Effective mass along ∇x from the ground state's density, in an oblique lattice with plane group p2

In the infinite continuum, H = −∇² + (∇²√ρ)/√ρ has ground state √ρ, where

ρ = 1 − 0.25 C₁ + 0.2 C₂ + 0.2 C₃
C₁ = cos x
C₂ = cos y
C₃ = cos(x + y)

The coordinates are the phases of the reciprocal basis vectors, in which ∇² = ∂x² + 0.5∂x∂y + 1.5∂y². For small k along ∇x the lowest band is φ|k|². Bound φ = m/m*, which is also a mean-field condensate's superfluid fraction at this density.

Bounds are rounded outwards (lower ones down, upper ones up). Percentages come from the printed numbers.

For periodic u, the state √ρ exp(iκ(x + u)) has energy κ²J, where J = ⟨ρ|∇(x + u)|²⟩ is a mean over the cell. The best u is exact to order κ², so φ = min J. Subdivision and a term-by-term estimate prove 0.35 ≤ ρ ≤ 1.34, so φ ≥ 0.35. By Cauchy–Schwarz, any conserved current also gives a lower bound. A uniform one gives φ ≥ 1/⟨1/ρ⟩ ≥ 0.89. At fixed x, ρ averages to 1 − 0.25 cos x, so the best u(x) gives the harmonic mean of that, φ ≤ 0.969.

Any u has a residual r = ∇·ρ∇(x + u), and correcting it would lower J by exactly ⟨r (−∇·ρ∇)⁻¹ r⟩. Replacing ρ there by its extremes puts the minimum between J − R/0.35 and J − R/1.34, where R = ⟨r (−∇²)⁻¹ r⟩. These nine waves are needed, with −∇²f = tf:

wave | t | mean square
f₁ = sin x | 1 | 1/2
f₂ = sin y | 1.5 | 1/2
f₃ = sin(x + y) | 3 | 1/2
f₄ = sin(x − y) | 2 | 1/2
f₅ = sin 2x | 4 | 1/2
f₆ = sin 2y | 6 | 1/2
f₇ = sin(2x + y) | 6.5 | 1/2
f₈ = sin(x + 2y) | 8 | 1/2
f₉ = sin(2x + 2y) | 12 | 1/2

∇x·∇C₁ = −f₁, ∇x·∇C₂ = −0.25 f₂ and ∇x·∇C₃ = −1.25 f₃. So u = 0 has r = 0.25 f₁ − 0.05 f₂ − 0.25 f₃ and R = 0.25²×(1/2)/1 + 0.05²×(1/2)/1.5 + 0.25²×(1/2)/3 ≈ 0.04250, giving 0.878 ≤ φ ≤ 0.969, which gains nothing from below. Next vary u in f₁, f₂ and f₃.

−∇·(C₁∇f₁) = f₅
−∇·(C₂∇f₁) = (5/8) f₃ + (3/8) f₄
−∇·(C₃∇f₁) = (1/8) f₂ + (9/8) f₇
−∇·(C₁∇f₂) = (7/8) f₃ − (5/8) f₄
−∇·(C₂∇f₂) = (3/2) f₆
−∇·(C₃∇f₂) = (1/8) f₁ + (13/8) f₈
−∇·(C₁∇f₃) = (7/8) f₂ + (17/8) f₇
−∇·(C₂∇f₃) = (5/8) f₁ + (19/8) f₈
−∇·(C₃∇f₃) = 3 f₉

With coefficients c₁, c₂ and c₃, J = 1 − 0.25 c₁ + 0.05 c₂ + 0.25 c₃ + 0.5 c₁² + 0.025 c₁c₂ + 0.125 c₁c₃ + 0.75 c₂² − 0.21875 c₂c₃ + 1.5 c₃². Near its minimum, u = 0.26 f₁ − 0.05 f₂ − 0.1 f₃ has J ≈ 0.95351 and
r = 0.00375 f₁ − 0.003375 f₂ + 0.0065625 f₃ − 0.0116875 f₄ + 0.065 f₅ + 0.015 f₆ − 0.111625 f₇ + 0.06375 f₈ + 0.06 f₉.
Then R ≈ 0.00196 (its largest parts being 49% from f₇, 27% from f₅ and 13% from f₈), so 0.9479 ≤ φ ≤ 0.9521. The best u has the symmetry of ∇x·∇ρ, and all such waves up to a cutoff give:

symmetrized waves in u | J ≤ | φ ≥ | φ ≤ | width/(1 − φ) | time
4 with t ≤ 3 | 0.9535 | 0.9479 | 0.9521 | 8.6% | 1 ms
9 with t ≤ 6.5 | 0.9518 | 0.9499 | 0.9513 | 2.9% | 5 ms
20 with t ≤ 15.5 | 0.95100 | 0.95077 | 0.95094 | 0.35% | 1 ms
44 with t ≤ 35.5 | 0.9508907 | 0.9508852 | 0.9508893 | 0.0083% | 1 ms
97 with t ≤ 73 | 0.95088814 | 0.95088804 | 0.95088812 | 0.00016% | 6 ms

So 1.05164843 ≤ m*/m ≤ 1.05164853. Second order in ρ − 1 gives 1 − 0.04250, which is provably too high, by about 13% of 1 − φ. Along ∇y, φ lies in [0.9577, 0.9578], so that direction is lighter.

Changing the modulation gives:

ρ | second order | certified φ
1 − 0.125 C₁ + 0.1 C₂ + 0.1 C₃ | 0.9894 | [0.9887, 0.9888]
1 + 0.125 C₁ − 0.1 C₂ − 0.1 C₃ | 0.9894 | [0.9896, 0.9897]
1 + 0.2 C₂ + 0.2 C₃ | 0.9888 | [0.9883, 0.9884]
1 − 0.25 C₁ + 0.2 C₃ | 0.9583 | [0.9566, 0.9567]
1 − 0.25 C₁ + 0.2 C₂ | 0.9679 | [0.9670, 0.9671]